Is there a complete gap above band 4 of a rectangular lattice with plane group p2gg?

An atom in the infinite continuum has H = −∇² + V with

V = −2 cos x cos y + 1.5 cos 2x − 2 sin x sin 2y.

The coordinates are the phases bᵢ·r of the cell's reciprocal basis, so ∇² = ∂x² + 1.5∂y², with energies in units of ħ²b₁²/2m. Reciprocal vectors G = (h, j) have integer entries, and |G|² = h² + 1.5j². Bound Δ = min E₅(k) − max E₄(k), over the whole Brillouin zone of the primitive cell.

Bounds are rounded outwards (lower ones down, upper ones up), and squared distances are rounded up. Percentages and bounds on Δ come from the printed numbers, unless marked “before rounding” or “by slope”.

Term by term V ≥ −(2×1 + 1.5×1 + 2×1) = −5.5, and subdividing the cell proves V ≥ v = −3.63. Treated as separate oscillators (uncertified), the wells give Δ ≈ 3.8.

well at (in units of π) | per primitive cell | V | curvatures κ | quanta √(2κ) | lowest level
(0.44, 0.24) | 4 | −3.63 | 7.24, 12.8 | 3.81, 5.06 | 0.81

Symmetry and time reversal leave 1/4 of the zone, a quadrilateral with corners Γ = (0, 0), X = (1/2, 0), Y = (0, 1/2) and S = (1/2, 1/2), where |k|² ≤ 5/8. Plane waves up to a cutoff give upper bounds. On the rest H(k) ≥ d(G) = (|G| − |k|max)² − 3.63. If every d exceeds 2.2, subtracting Σ V|G⟩⟨G|V/(d − 2.2) over them (Schur) gives a lower matrix, whose levels below 2.2 are lower bounds at every k. Where a coarse search puts the edges, the two matrices give:

G² up to | waves | least d | E₄ at Γ | E₅ at (0, 1/10)
4 | 11 | (√5.5 − 0.791)² − 3.63 ≈ −1.2 | ≤ 0.838, no lower bound | ≤ 1.740, no lower bound
9 | 23 | (√10 − 0.791)² − 3.63 ≈ 2.0 | ≤ 0.549, no lower bound | ≤ 1.529, no lower bound
17.5 | 51 | (√22 − 0.791)² − 3.63 ≈ 11.6 | [0.4516, 0.4555] | [1.4476, 1.4504]
38.5 | 103 | (√40 − 0.791)² − 3.63 ≈ 27.0 | [0.453701, 0.453746] | [1.449008, 1.449023]

With 103 waves, the symmetry points and corners show that Δ ≤ 1.459 − 0.453 = 1.006:

k | levels for V = 0 | lower bands, roughly | E₄ | E₅
Γ | 0, 1 (×2), 3/2 (×2) | −0.65, −0.15, 0.17 | [0.453, 0.454] | [1.458, 1.459]
X | 1/4 (×2), 7/4 (×4) | −0.47, −0.47, 0.40 | [0.396, 0.397] | [1.673, 1.674]
Y | 3/8 (×2), 11/8 (×4) | −0.36, −0.36, 0.13 | [0.131, 0.132] | [1.726, 1.727]
S | 5/8 (×4), 21/8 (×4) | −0.30, −0.30, 0.02 | [0.024, 0.025] | [2.127, 2.128]

In between, use that H(k) − |k|² is affine in k. Cut the domain into six cells and freeze the four lowest states of each centre. Their top Ritz value is at least E₄ and convex in k, so the corners prove E₄ ≤ 0.585:

corners | top Ritz value there
Γ, (0, 1/4), (1/4, 1/4) | 0.585, 0.420, 0.429
Γ, X, (1/4, 1/4) | 0.575, 0.547, 0.466
(0, 1/4), Y, (1/4, 1/4) | 0.416, 0.201, 0.397
(1/4, 1/4), Y, S | 0.383, 0.269, 0.124
(1/4, 1/4), X, (1/2, 1/4) | 0.380, 0.542, 0.262
(1/4, 1/4), (1/2, 1/4), S | 0.396, 0.241, 0.063

For E₅, cut the domain afresh, and in each cell add to the lower matrix a large multiple of the projector on the centre's four lowest states. That has rank four, so the least eigenvalue μ is still at most E₅. For any point c, μ − |k − c|² is concave in k, so its least value at the corners bounds the whole cell. With rounded entries this gives E₅ ≥ 1.394:

corners | μ there | c | squared distance to c | least difference
Γ, (0, 1/4), (1/4, 1/4) | 1.404, 1.449, 1.509 | (0.01, 0.06) | 0.006, 0.055, 0.112 | 1.394
Γ, (1/4, 0), (1/4, 1/4) | 1.405, 1.500, 1.489 | (0.06, 0.06) | 0.009, 0.042, 0.091 | 1.396
(0, 1/4), Y, (1/4, 1/4) | 1.449, 1.674, 1.551 | (0, 1/4) | 0, 0.094, 0.063 | 1.449
(1/4, 0), X, (1/4, 1/4) | 1.493, 1.581, 1.551 | (0.25, 0.05) | 0.004, 0.067, 0.060 | 1.489
(1/4, 1/4), Y, S | 1.569, 1.590, 2.037 | (0.14, 0.36) | 0.031, 0.049, 0.159 | 1.538
(1/4, 1/4), X, S | 1.561, 1.488, 2.081 | (0.43, 0.07) | 0.081, 0.013, 0.283 | 1.475

Conversely, E₄ ≥ 0.453701 at Γ and E₅ ≤ 1.446471 at (0, 9/64), found by the bisection below, so Δ ≤ 0.992770. The slack is the distance to that, as a share of its size. Now bisect the worst cell repeatedly, each half keeping its parent's bound if that is better. Here the corner values and distances aren't rounded. For comparison, the last column uses only that √(E + 3.63) has slope at most 1 in k, with at least as many cells.

cells | max E₄ ≤ | min E₅ ≥ | Δ ≥ | slack | time | Δ ≥, by slope
2 + 2 | 0.891 | 1.227 | 0.336 | 66% | 21 ms | −2.560
6 + 6 | 0.585 | 1.396 | 0.811 | 18% | 87 ms | −1.193
24 + 24 | 0.471 | 1.445 | 0.974 | 1.9% | 0.4 s | 0.058
100 + 100 | 0.45422 | 1.44645 | 0.99223 | 0.054% | 1.6 s | 0.582
400 + 100 | 0.453747 | 1.446454 | 0.992707 | 0.0063% | 3.2 s | 0.843

So 0.992707 ≤ Δ ≤ 0.992770, and the gap is complete. Before rounding, the cutoff's uncertainty in the two levels behind the upper bound makes up nearly all of this interval. Discarding the cells whose bounds rule them out puts the maximum within 0.13 of Γ and the minimum within 0.025 of (0, 9/64), up to symmetry, so the gap is indirect. The symmetry points and corners alone overestimate Δ by at least 1.458 − 0.454 − 0.9928 = 0.0112. The oscillator estimate is about 3.8 times the gap.

The same proof at other depths gives:

V scaled by | max E₄ | min E₅ | Δ
0.25 | [1.561, 1.566] | [1.400, 1.401] | [−0.166, −0.160]
0.5 | [1.255, 1.260] | [1.472, 1.475] | [0.212, 0.220]
0.75 | [0.882, 0.886] | [1.503, 1.504] | [0.617, 0.622]
1 | [0.453701, 0.453747] | [1.446454, 1.446471] | [0.992707, 0.992770]

The gap opens between 0.25 and 0.5 times this depth.